28 strictly correlated electrons in a dome-shaped cloud with a power-law core

In continuous three-dimensional space, 28 electrons have a density ρ that is the sum of a part ∝ (1 + r²/4)⁻⁴, holding 6, and a part ∝ (1 − r²/100)² for r < 10, holding 22. Pairs at distance d repel with w = 1/d. V is the least mean repulsion of any plan, a joint distribution of the 28 positions with density ρ.

Bounds on V and on integrals are rounded outwards (lower ones down, upper ones up), and percentages come from the printed numbers unless stated otherwise. The tangent's constant term is rounded down.

For a closed-form bound, project each position stereographically to a unit vector X in four dimensions, with r = 3.4 on the equator. Then 1/d = cc′/|X − X′| for c² = 6.8/(11.56 + r²). By its tangent in |X − X′|² near 1.45², 1/|X − X′| is at least 0.7064 + 0.328 X·X′. The pair sums are squares of Σc and ΣcX less self-terms, and a mean square is at least the squared mean. With ∫ρc ≥ 13.39, ∫ρc² ≤ 7.009 and |∫ρcX| ≥ 0.09, this gives V ≥ ½[0.7064(13.39² − 7.009) + 0.328(0.09² − 7.009)] ≥ 59.7.

Upper bounds. The mean number N(r) within r is 1, 2, … at r = 0.812, 1.11, 1.39, 1.68, 2.00, 2.35, 2.72, 3.09, 3.43, 3.75, 4.05, 4.32, 4.59, 4.84, 5.08, 5.32, 5.55, 5.78, 6.02, 6.25, 6.49, 6.74, 7.01, 7.29, 7.60, 7.97, 8.45. Cut ρ into 2800 thin shells of equal weight, deal them into 100 equally likely configurations, optimize each one's angles and rotate it at random. Placing electrons at N(r) = t, 1 + t, 2 + t, … for 0 < t < 1 gives V ≤ 66.140, the zigzag t, 2 − t, 2 + t, 4 − t, 4 + t, … gives 66.083, and annealing the deal gives 66.060 (25 s).

Lower bounds. Suppose w ≥ g = u(r) + u(r′) + Σ_{l≤L} K_l(r, r′) P_l(cos θ) at all radii and mutual angles θ, where each kernel K_l is positive semidefinite. Summed over all pairs and self-pairs, its term is a sum of squared multipole moments, which average at least those of ρ (zero for l > 0). So V ≥ 27∫ρu + ½∬ρρK₀ − ½Σ∫ρK_l(r, r). A semidefinite program finds g in 22 radial splines, and interval arithmetic checks it everywhere, lowering it slightly where needed. Gaps to the best plan are relative to its repulsion:
L | unknowns | V ≥ | gap | time | g at r = r′ = 4.8
0 | 253 | 48.151 | 27% | 5 s | 0.104
1 | 506 | 61.665 | 6.7% | 11 s | 0.147 + 0.068 cos θ
2 | 759 | 64.382 | 2.5% | 19 s | 0.161 + 0.089 cos θ + 0.032 P₂
3 | 1012 | 65.574 | 0.74% | 21 s | 0.171 + 0.106 cos θ + 0.054 P₂ + 0.021 P₃
4 | 1265 | 65.888 | 0.26% | 26 s | 0.175 + 0.116 cos θ + 0.067 P₂ + 0.032 P₃ + 0.010 P₄
6 | 1771 | 66.000 | 0.091% | 52 s | 0.179 + 0.124 cos θ + 0.077 P₂ + 0.042 P₃ + 0.019 P₄ + 0.007 P₅ + 0.001 P₆
8 | 2277 | 66.002 | 0.088% | 68 s | 0.179 + 0.124 cos θ + 0.077 P₂ + 0.042 P₃ + 0.019 P₄ + 0.007 P₅ + 0.001 P₆
Terms of g under 0.0005 in size are left out.

So 66.002 ≤ V ≤ 66.060. What follows is uncertified. In the best plan, multipole fluctuations account for 3% of the unrounded gap (l = 1), 4% (l = 2), 5% (l = 3), 5% (l = 4), 3% (l = 5), 6% (l = 6) and 2% (l = 7). The rest is any other l, w − g on the plan's pairs, and discretization.

The bound's derivative approximates the Kantorovich potential v = δV/δρ; a trap −v would balance the repulsion. The last three columns are averages over the best plan, for an electron at r and for the count within r:
r | N(r) | ρ | v − v(9.1) | r² × outward force | distance to nearest neighbour | count's variance
0.44 | 0.20 | 0.53 | 5.28 | 0.12 | 1.5 | 0.2
0.66 | 0.60 | 0.42 | 5.11 | 0.37 | 1.5 | 0.2
1.6 | 3.73 | 0.11 | 4.16 | 2.63 | 1.7 | 0.2
2.6 | 6.68 | 0.032 | 3.22 | 5.64 | 2.3 | 0.3
3.6 | 9.52 | 0.019 | 2.48 | 8.72 | 2.9 | 0.6
4.5 | 12.67 | 0.015 | 1.92 | 11.74 | 3.5 | 0.7
5.2 | 15.50 | 0.012 | 1.53 | 14.20 | 3.9 | 0.8
5.9 | 18.50 | 0.0098 | 1.19 | 16.50 | 4.2 | 1.0
6.6 | 21.43 | 0.0073 | 0.872 | 18.51 | 4.6 | 0.7
7.4 | 24.37 | 0.0047 | 0.553 | 20.35 | 4.9 | 0.8
8.7 | 27.37 | 0.0014 | 0.116 | 22.60 | 5.6 | 0.4
9.1 | 27.77 | 0.00068 | 0 | 23.16 | 5.6 | 0.2

How closely the rounded series for g follow w at r = r′ = 4.8:
θ | w | L = 2 | L = 4 | L = 8
15° | 0.798 | 0.276 | 0.380 | 0.419
30° | 0.402 | 0.258 | 0.328 | 0.347
45° | 0.272 | 0.232 | 0.264 | 0.268
60° | 0.208 | 0.202 | 0.208 | 0.208
75° | 0.171 | 0.171 | 0.169 | 0.171
90° | 0.147 | 0.145 | 0.145 | 0.147
105° | 0.131 | 0.125 | 0.131 | 0.131
120° | 0.120 | 0.113 | 0.120 | 0.120
150° | 0.108 | 0.104 | 0.106 | 0.108
180° | 0.104 | 0.104 | 0.104 | 0.103

Each program's dual is a relaxed pair distribution. In any plan 28 + 2⟨Σ_{i<j} P_l(cos θ)⟩ is a mean square, but these distributions need to keep it nonnegative only for l ≤ L:
l | L = 2 | L = 4 | L = 8 | plan
1 | 0.1 | 0.1 | 0.1 | 0.1
2 | 0.6 | 0.8 | 0.8 | 0.9
3 | −349 | 1.8 | 2.3 | 1.9
4 | 265 | 11 | 9 | 12
5 | 18 | −145 | 16 | 8
6 | 256 | 177 | 7 | 13